Onsager's bound with moving nuclei: two of charge 2 and mass 4, with three of charge −1

In the 3D continuum and in atomic units, two particles of mass 4 and charge 2 and three of mass 1 and charge −1 interact by Coulomb forces alone. No exchange symmetry is imposed. Bound E, the bottom of the spectrum at zero total momentum.

Final and intermediate bounds are rounded outwards (lower ones down, upper ones up), with their coefficients rounded in the safe direction. Gaps come from the printed bounds.

1. Equal shares. Drop the repulsions, and let each particle split its kinetic energy equally among its attractive pairs. Each of the 6 pairs is a hydrogen atom, ak² − 2/r ≥ −4/(4a), where k is conjugate to r and a = 1/24 + 1/4 = 7/24. So E ≥ −24/(4·(7/24)) = −144/7 ≥ −20.58.

2. Tuned shares. Write the momenta as Q/2 + uᵢ for the positive particles and −Q/3 + vⱼ for the negative ones, where Σ uᵢ = Σ vⱼ = 0. Let S = Σ uᵢ² and S′ = Σ vⱼ². The commutators of rᵢⱼ with uᵢ, −vⱼ and Q are 1/2, 2/3 and 1 times the canonical one. The kinetic energy is S/8 + S′/2 + 11Q²/48. Since (1/2)·0.324 + (2/3)·0.793 + 116/375 = 1, k = 0.324uᵢ − 0.793vⱼ + (116/375)Q is conjugate to rᵢⱼ, and Σ k² ≤ 0.31493S + 1.2577S′ + 0.57413Q². With a = 0.396, aΣ k² is at most the kinetic energy, term by term, so E ≥ −24/(4·0.396) = −500/33 ≥ −15.16.

3. Onsager's argument. Split 1/r = w + s with s = δ/(e^(δr) − 1). At wavenumber cδ, w's Fourier transform is proportional to 1/c² − Σ 2n/(n² + c²)², which is positive (Mathieu). So Σ qᵢqⱼw ≥ 0 with i = j included, and w(0) = δ/2. The w terms of all pairs are at least −(2·4 + 3)δ/4. Of the s terms keep only the attractions, with the last step's a and Hulthén's ak² − 2s ≥ −(2 − aδ)²/(4a):
E ≥ −6(2 − 0.396δ)²/(4·0.396) − 11δ/4 ≥ −15.16 + 13δ/4 − 0.594δ². At δ = 2.7, E ≥ −10.72.

4. A trial state. Form two separate atoms. In a product of e^(−ζr) about a nucleus, the recoil's cross terms vanish, and the reduced mass is 0.8. Each pair repels by 5ζ/8.
With one particle attached, the energy 5ζ²/8 − 2ζ is −1.6 at ζ = 1.6.
With two particles attached, the energy 5ζ²/4 − 4ζ + 5ζ/8 is −2.278125 at ζ = 1.35.
So E ≤ −1.6 − 2.278125 ≤ −3.87.

Result: −10.72 ≤ E ≤ −3.87. Relative to the trial state's total binding, 3.87, the gaps are 432% (equal shares), 292% (tuned shares) and 177% (Onsager).

Second case. Two particles of mass 50 and charge 2 and three of mass 1 and charge −1 interact by Coulomb forces alone.

1. Equal shares. Each of the 6 pairs is a hydrogen atom, ak² − 2/r ≥ −4/(4a), where k is conjugate to r and a = 1/300 + 1/4 = 19/75. So E ≥ −24/(4·(19/75)) = −450/19 ≥ −23.69.

2. Tuned shares. The kinetic energy is S/100 + S′/2 + 103Q²/600. Since (1/2)·0.109 + (2/3)·0.941 + 1909/6000 = 1, k = 0.109uᵢ − 0.941vⱼ + (1909/6000)Q is conjugate to rᵢⱼ, and Σ k² ≤ 0.035643S + 1.7710S′ + 0.60739Q². With a = 0.280, aΣ k² is at most the kinetic energy, term by term, so E ≥ −24/(4·0.280) = −150/7 ≥ −21.43.

3. Onsager's argument. The w terms of all pairs are at least −(2·4 + 3)δ/4. Of the s terms keep only the attractions, with the last step's a and Hulthén's ak² − 2s ≥ −(2 − aδ)²/(4a):
E ≥ −6(2 − 0.280δ)²/(4·0.280) − 11δ/4 ≥ −21.43 + 13δ/4 − 0.42δ². At δ = 3.9, E ≥ −15.15.

4. A trial state. Form two separate atoms. In a product of e^(−ζr) about a nucleus, the recoil's cross terms vanish, and the reduced mass is 50/51. Each pair repels by 5ζ/8.
With one particle attached, the energy 0.51ζ² − 2ζ is −100/51 at ζ = 100/51.
With two particles attached, the energy 1.02ζ² − 4ζ + 5ζ/8 is −6075/2176 at ζ = 225/136.
So E ≤ −100/51 − 6075/2176 = −1825/384 ≤ −4.75.

Result: −15.15 ≤ E ≤ −4.75. Relative to the trial state's total binding, 4.75, the gaps are 399% (equal shares), 351% (tuned shares) and 219% (Onsager).